Lehmann's bounds on two ¹Σ⁺ levels of HeH₃³⁺ (line with spacings R, 2R and R, R = 1.5 bohr)

Two electrons move in the continuum around fixed nuclei: He, H(1), H(2) and H(3) lie on a line in that order, with spacings R, 2R and R, where R = 1.5. In atomic units Ĥ = h₁ + h₂ + 1/r₁₂, with h = −∇²/2 − 2/r_He − 1/r_H(1) − 1/r_H(2) − 1/r_H(3). Energies omit the nuclear repulsion, 1/1.5 + 2/1.5 + 1/3 + 1/4.5 + 2/4.5 + 2/6 ≈ 3.333. The point group is C∞v, of whose rotations about the z axis only multiples of 45° are used to sort the states. In the sector ¹Σ⁺ (totally symmetric), the levels are E₀ ≤ E₁ ≤ …, with each multiplet counted once. Enclose the lowest few together.

Energy bounds are rounded outwards (lower ones and ρ down, upper ones up), and certified gaps are rounded up. The height above E₀ and its percentage come from the printed bounds.

The states of h below −0.63 are counted by the eigenvalues above 1 of its Birman–Schwinger kernel. Expanding that in 2024 Sturmians, with a bound on the rest, shows that eigenvalue number 25 is at most 0.972, so there are only 24: 10×σ + 5×π + 2×δ. Gaussian orbitals |i⟩ approximate those, and 3×π + 4×σ more allow for correlation. Bounds on their residuals prove h ≥ Σ eᵢ|i⟩⟨i| − 0.63(1 − P), where P projects on all 34. These are the main ones used below, with their radius about the centre of charge, their mean inverse distance from each kind of centre (which shows where they sit) and their e:

orbital | √⟨r²⟩ | ⟨1/r_He⟩ | ⟨1/r_H(1)⟩ | ⟨1/r_H(2)⟩ | ⟨1/r_H(3)⟩ | e
1σ | 2.39 | 1.93 | 0.77 | 0.23 | 0.17 | −3.1001
2σ | 2.22 | 0.47 | 0.72 | 0.73 | 0.50 | −1.9921
3σ | 2.54 | 0.51 | 0.75 | 0.71 | 0.61 | −1.8629
4σ | 3.2 | 0.31 | 0.43 | 0.57 | 0.72 | −1.3028
5σ | 3.7 | 0.52 | 0.38 | 0.28 | 0.24 | −1.1685
6σ | 4.0 | 0.32 | 0.33 | 0.36 | 0.26 | −0.9609
7σ | 4.0 | 0.37 | 0.39 | 0.39 | 0.29 | −0.8861

Without repulsion a configuration has its bare energy, the sum of its e. A state with an electron outside P is only known to lie above −3.1001 − 0.63 = −3.7301, a ceiling on every bound from these orbitals. Bazley's projection restores part of the repulsion: by Cauchy–Schwarz, 1/r₁₂ is at least the operator that is (Q r₁₂ Q)⁻¹ on a set Q of configurations and 0 elsewhere, so that replacement lowers every level.

Alone in Q, a configuration is lifted by 1/⟨r₁₂⟩, which is less than its true ⟨1/r₁₂⟩, while the others stay at their bare energies. The lowest few are:

sector | configuration | bare | ⟨r₁₂⟩ | bare + 1/⟨r₁₂⟩ | ⟨1/r₁₂⟩
¹Σ⁺ | (1σ)² | −3.1001 − 3.1001 = −6.2002 | 1.128 | −5.31 | 1.21
¹Σ⁺ | 1σ 2σ | −3.1001 − 1.9921 = −5.0922 | 3.273 | −4.79 | 0.489
¹Σ⁺ | 1σ 3σ | −3.1001 − 1.8629 = −4.9630 | 3.432 | −4.67 | 0.522
¹Σ⁺ | 1σ 4σ | −3.1001 − 1.3028 = −4.4029 | 4.423 | −4.18 | 0.333
¹Σ⁺ | 1σ 5σ | −3.1001 − 1.1685 = −4.2686 | 2.993 | −3.93 | 0.485
¹Σ⁺ | 1σ 6σ | −3.1001 − 0.9609 = −4.0610 | 4.367 | −3.83 | 0.309
¹Σ⁺ | 1σ 7σ | −3.1001 − 0.8861 = −3.9862 | 3.939 | −3.73 | 0.371

That projection supplies a ρ ≤ Eₙ. Take the lowest n Ritz functions ψ of K correlated Gaussians, with upper bounds λ and residuals r = (Ĥ − λ)ψ. If their matrix of (Ĥ − x)(Ĥ − ρ) has k negative eigenvalues, then at least k levels lie between x and ρ, so Eₙ₋ₖ > x. That is Lehmann's bound. Even with half its kinetic energy, h is certified to stay above −6.1. So with T the electrons' kinetic energy and any s > 0, Ĥ + c ≥ (T + s)/2 for c = 12.2 + s/2. Dividing the product by Ĥ + c gives a weighted bound, in which (ρ + c)μ takes the place of ‖r‖² when x is near λ, for a certified μ ≥ 2⟨r|(T + s)⁻¹|r⟩. For comparison, "one by one" estimates the gap from applying that to single functions from the top down, each taking as its ρ the better of the result for the level above and Bazley's bound on it.

¹Σ⁺ has 14·15/2 (σ⊗σ) + 8·9/2 (π⊗π) + 2·3/2 (δ⊗δ) = 144 configurations. With Q made from the lowest orbitals:

orbitals | size of Q | E₀ ≥ | E₁ ≥ | E₂ ≥
1 | 1 | −5.3134 | −5.0922 | −4.9630
2 | 3 | −5.3084 | −4.9630 | −4.7758
3 | 6 | −5.2980 | −4.8284 | −4.4229
5 | 7 | −5.2946 | −4.8283 | −4.4221
7 | 16 | −5.2785 | −4.8260 | −4.4174
11 | 31 | −5.2730 | −4.8254 | −4.4133
18 | 47 | −5.2695 | −4.8253 | −4.4083
24 | 73 | −5.2654 | −4.8252 | −4.4066
29 | 97 | −5.2452 | −4.8247 | −4.4003
34 | 144 | −5.2093 | −4.8240 | −4.3826

Take n = 2, ρ = −4.383, s = 2 and c = 13.2. In brackets is each Ritz value's gap to its weighted lower bound, with both rounded outwards:

K | λ₀ | λ₁ | seconds
8 | −5.091 (1.837) | −4.730 (1.451) | 0.2
16 | −5.128 (0.845) | −4.786 (0.765) | 0.4
32 | −5.141 (0.094) | −4.813 (0.244) | 0.9
64 | −5.144 (0.017) | −4.8188 (0.0379) | 2.7
128 | −5.1451 (0.0016) | −4.8196 (0.0043) | 8.5
256 | −5.14522 (0.00017) | −4.81968 (0.00041) | 29

At K = 256, the certified gaps compare with the estimates from the matrix's diagonal alone:

level | ‖r‖²/(ρ − λ) | unweighted gap | μ(ρ + c)/(ρ − λ) | weighted gap | one by one
E₀ | 0.153/0.76222 ≈ 0.20 | 0.21 | 1.45×10⁻⁵·8.817/0.76222 ≈ 0.00017 | 0.00017 | 0.00037
E₁ | 0.140/0.43668 ≈ 0.32 | 0.33 | 1.97×10⁻⁵·8.817/0.43668 ≈ 0.00040 | 0.00041 | 0.00040

level | leading configurations (uncertified) | best enclosure | height above E₀
E₀ | (1σ)² 90% | [−5.14539, −5.14522] | —
E₁ | 1σ 2σ 59%, 1σ 3σ 39% | [−4.82009, −4.81968] | [0.32513, 0.32571] (±0.089%)